Local energies for the three-state quantum Potts model on a triangle with a tail

The bonds ⟨ij⟩ are 1–2, 1–3, 2–3, 3–4. Each site has one of three colours. A bond with equal colours has energy J, and each change of one site's colour has amplitude −h. Enclose the lowest eigenvalue E₀ for
  (a) J = 3; h = 2
  (b) J = −6 on 1–2 and −4 elsewhere; h = 2 on sites 1, 2 and 3 elsewhere

Bounds are rounded outwards (lower ones down, upper ones up). Percentages come from the rounded numbers as printed.

(a) No off-diagonal element is positive, so by Perron–Frobenius some ground state is nonnegative and has every symmetry. Up to the site permutation (1 2), and renaming the colours, the amplitudes (with their weights) are ψ₁ on AAAA (3), ψ₂ on AAAB (6), ψ₃ on AABA (6), ψ₄ on AABB (6), ψ₅ on AABC (6), ψ₆ on ABAA (12), ψ₇ on ABAB (12), ψ₈ on ABAC (12), ψ₉ on ABCA (12), ψ₁₀ on ABCC (6). The weight w counts the configurations that share an amplitude. H is symmetric for the squared norm Σ wψ², and ⟨H⟩ = Σ wψ(Hψ)/Σ wψ². On the amplitudes, H acts as
  (Hψ)₁ = 12ψ₁ − 4ψ₂ − 4ψ₃ − 8ψ₆
  (Hψ)₂ = −2ψ₁ + 7ψ₂ − 2ψ₄ − 2ψ₅ − 4ψ₇ − 4ψ₈
  (Hψ)₃ = −2ψ₁ + ψ₃ − 2ψ₄ − 2ψ₅ − 4ψ₇ − 4ψ₉
  (Hψ)₄ = −2ψ₂ − 2ψ₃ + 6ψ₄ − 4ψ₅ − 4ψ₆ − 4ψ₁₀
  (Hψ)₅ = −2ψ₂ − 2ψ₃ − 4ψ₄ + 3ψ₅ − 4ψ₈ − 4ψ₉
  (Hψ)₆ = −2ψ₁ − 2ψ₄ + 4ψ₆ − 4ψ₇ − 2ψ₈ − 2ψ₉ − 2ψ₁₀
  (Hψ)₇ = −2ψ₂ − 2ψ₃ − 4ψ₆ + 3ψ₇ − 4ψ₈ − 4ψ₉
  (Hψ)₈ = −2ψ₂ − 2ψ₅ − 2ψ₆ − 4ψ₇ + ψ₈ − 2ψ₉ − 2ψ₁₀
  (Hψ)₉ = −2ψ₃ − 2ψ₅ − 2ψ₆ − 4ψ₇ − 2ψ₈ − 2ψ₉ − 2ψ₁₀
  (Hψ)₁₀ = −4ψ₄ − 4ψ₆ − 4ψ₈ − 4ψ₉ + 3ψ₁₀
The row sums are −4, −7, −13, −10, −13, −10, −13, −13, −16, −13, so E₀ ≥ −16 (Gershgorin).

For any positive ψ, the lowest level is a weighted average of the entry-by-entry ratios Hψ/ψ, as the overlap of ψ with that nonnegative ground state shows. So the least ratio is a lower bound (Barta), while ⟨H⟩ is an upper bound. ψ = (3, 4, 5, 4, 5, 4, 5, 5, 6, 5) gives Hψ = (−32, −36, −63, −50, −63, −50, −63, −63, −80, −61), with ratios of about −10.67, −9, −12.6, −12.5, −12.6, −12.5, −12.6, −12.6, −13.33, −12.2. The least gives E₀ ≥ −40/3 ≥ −13.3334, and ⟨H⟩ = (−288 − 864 − 1890 − 1200 − 1890 − 2400 − 3780 − 3780 − 5760 − 1830)/(27 + 96 + 150 + 96 + 150 + 192 + 300 + 300 + 432 + 150) = −7894/631 ≤ −12.5103.

ψ = (8, 10, 15, 12, 15, 12, 15, 15, 19, 15) gives Hψ = (−100, −120, −191, −146, −189, −150, −189, −187, −242, −187), with ratios of about −12.5, −12, −12.73, −12.17, −12.6, −12.5, −12.6, −12.47, −12.74, −12.47. The least gives E₀ ≥ −242/19 ≥ −12.7369, and ⟨H⟩ = (−2400 − 7200 − 17190 − 10512 − 17010 − 21600 − 34020 − 33660 − 55176 − 16830)/(192 + 600 + 1350 + 864 + 1350 + 1728 + 2700 + 2700 + 4332 + 1350) ≤ −12.5595.

Hence −12.7369 ≤ E₀ ≤ −12.5595, a gap of 1.4% of the trial energy's depth below the best unsymmetrized configuration (at 0). Numerically (uncertified) E₀ ≈ −12.5620, so the lower bound has 99% of the slack.

(b) Now
  (Hψ)₁ = −18ψ₁ − 6ψ₂ − 6ψ₃ − 8ψ₆
  (Hψ)₂ = −3ψ₁ − 17ψ₂ − 3ψ₄ − 3ψ₅ − 4ψ₇ − 4ψ₈
  (Hψ)₃ = −3ψ₁ − 9ψ₃ − 3ψ₄ − 3ψ₅ − 4ψ₇ − 4ψ₉
  (Hψ)₄ = −3ψ₂ − 3ψ₃ − 10ψ₄ − 6ψ₅ − 4ψ₆ − 4ψ₁₀
  (Hψ)₅ = −3ψ₂ − 3ψ₃ − 6ψ₄ − 6ψ₅ − 4ψ₈ − 4ψ₉
  (Hψ)₆ = −2ψ₁ − 2ψ₄ − 10ψ₆ − 6ψ₇ − 3ψ₈ − 3ψ₉ − 2ψ₁₀
  (Hψ)₇ = −2ψ₂ − 2ψ₃ − 6ψ₆ − 4ψ₇ − 5ψ₈ − 5ψ₉
  (Hψ)₈ = −2ψ₂ − 2ψ₅ − 3ψ₆ − 5ψ₇ − 7ψ₈ − 2ψ₉ − 3ψ₁₀
  (Hψ)₉ = −2ψ₃ − 2ψ₅ − 3ψ₆ − 5ψ₇ − 2ψ₈ − 3ψ₉ − 3ψ₁₀
  (Hψ)₁₀ = −4ψ₄ − 4ψ₆ − 6ψ₈ − 6ψ₉ − 4ψ₁₀
The row sums are −38, −34, −26, −30, −26, −28, −24, −24, −20, −24, so E₀ ≥ −38.

ψ = (6, 4, 3, 3, 3, 3, 2, 2, 2, 2) gives Hψ = (−174, −120, −79, −89, −73, −76, −60, −57, −47, −56), with ratios of about −29, −30, −26.33, −29.67, −24.33, −25.33, −30, −28.5, −23.5, −28. The least gives E₀ ≥ −30, and ⟨H⟩ = (−3132 − 2880 − 1422 − 1602 − 1314 − 2736 − 1440 − 1368 − 1128 − 672)/(108 + 96 + 54 + 54 + 54 + 108 + 48 + 48 + 48 + 24) = −2949/107 ≤ −27.5607.

ψ = (12, 9, 5, 6, 5, 5, 4, 4, 3, 4) gives Hψ = (−340, −254, −142, −168, −136, −139, −109, −109, −84, −102), with ratios of about −28.33, −28.22, −28.4, −28, −27.2, −27.8, −27.25, −27.25, −28, −25.5. The least gives E₀ ≥ −142/5 = −28.4, and ⟨H⟩ = (−12240 − 13716 − 4260 − 6048 − 4080 − 8340 − 5232 − 5232 − 3024 − 2448)/(432 + 486 + 150 + 216 + 150 + 300 + 192 + 192 + 108 + 96) = −3590/129 ≤ −27.8294.

Hence −28.4 ≤ E₀ ≤ −27.8294, a gap of 5.8% of the trial energy's depth below the best unsymmetrized configuration (at −18). Numerically E₀ ≈ −27.8578, so the lower bound has 95% of the slack.